Diffusion coefficient of an exclusion process with longer or concerted jumps

Each site of an infinite chain is empty (0) or holds a particle (1). Strings of adjacent sites change at these rates:
0100 ⇌ 0010: 4 both ways
1101 ⇌ 1011: 1 both ways
1010 ⇌ 0101: 1 both ways
110 ⇌ 011: 1 both ways
In equilibrium the sites are independent, and 0, 1 have probabilities 3/4, 1/4. Particles are conserved, so there is no gap: if nothing else is conserved, hydrodynamics predicts that a wave of small wave number k relaxes at the rate Dk². Bound the Green–Kubo coefficient D.

Bounds are rounded outwards (lower ones down, upper ones up). Percentages come from the printed bounds, and the one after “at least” is rounded down.

The density is 1/4, and the particle number's variance per site is χ = 3/16. By the Varadhan–Spohn formula, Dχ is the infimum of ΣPc(d + δG)². The sum is over the forward moves, of probability P, rate c and particle displacement d, and δG is the change in any weighted count G of local patterns. G = 0 gives Dχ ≤ (27/256)(4) + (3/256) + (9/256)(4) + (3/64)(4) = 195/256, so D ≤ 65/16.

Upper bounds. Let N count a pattern, with * for any site. Scaling one count optimally removes b²/A, where b = ΣPc·d·δG and A = ΣPc·δG². For G = N(1*11) − N(11*1), the flux Pc, in units of 1/262144, splits by (d, δG) as (1, 0): 97788, (1, 1): 14472, (1, 2): 1404, (2, −2): 243, (2, −1): 2484, (2, 0): 12918, (2, 1): 5292, (2, 2): 567. The distinct gains from a pattern of up to 4 sites that contains no 0, alone or less its mirror image:
G | b | A | D ≤
N(1*11) | 189/4096 | 513/8192 | 3.882
N(1*11) − N(11*1) | 189/2048 | 243/2048 | 3.680

Lower bounds. Take other reversible rates a, of either sign, on the same moves, such that forward minus backward rates in a window equal h(window less its last site) − h(window less its first). Then ΣPa·δG = 0 for every G, and Cauchy–Schwarz gives Dχ ≥ (ΣPad)²/Σ(Pa²/c).
With each rule padded to 4 sites (an odd extra site goes on the right), take a = 7 for 0100→0010, −9 for 1101→1011, 2 for 1010→0101, 6 for 1100→0110, 6 for 1101→0111. Then h = 7[*1*] − 7[*11] + 9[1*1] − [11*] − 2[111], where brackets test a pattern. So Dχ ≥ (171/128)²/(4167/1024), and D ≥ 2.339.
With each rule padded to 6 sites (an odd extra site goes on the right), take a = 10 for 001000→000100, 10 for 001001→000101, 10 for 101000→100100, 10 for 101001→100101, −7 for 011010→010110, −3 for 011011→010111, −3 for 111010→110110, 1 for 111011→110111, 6 for 010100→001010, 2 for 010101→001011, 2 for 110100→101010, −2 for 110101→101011, 10 for 011000→001100, 10 for 011001→001101, 5 for 011010→001110, 5 for 011011→001111, 5 for 111000→101100, 5 for 111001→101101, −4 for 111010→101110, −4 for 111011→101111. Then h = 10[**1**] − 10[**11*] + 16[*1*1*] − 4[*1*11] − 11[*111*] + 4[*1111] + 4[1*1*1] + 5[1*11*] − 4[11*1*] − 5[111**] − 4[111*1] + 4[1111*]. So Dχ ≥ (501/256)²/(3531/512), and D ≥ 2.961.

Optimizing over all patterns, or all such rates, within a window:
sites | independent choices of a | D ≥ | D ≤ | seconds
2 | – | – | 4.063 | <0.01
3 | – | – | 4.063 | <0.01
4 | 3 | 2.339 | 3.680 | 0.01
5 | – | – | 3.560 | 0.02
6 | 6 | 2.963 | 3.503 | 0.1
7 | – | – | 3.466 | 0.5
8 | 17 | 3.139 | 3.444 | 2
10 | 59 | 3.238 | – | 1

So 3.238 ≤ D ≤ 3.444, a width of 6.0% of the upper bound. The uncorrelated estimate G = 0 is too high by at least 17%. With the same rates at other densities (a on 8 sites, G on 7):
density | bound from G = 0 | D ≥ | D ≤
1/28 | 4.002 | 3.971 | 3.980
1/10 | 4.010 | 3.798 | 3.864
1/2 | 4.250 | 2.942 | 3.358
3/4 | 4.563 | 4.058 | 4.166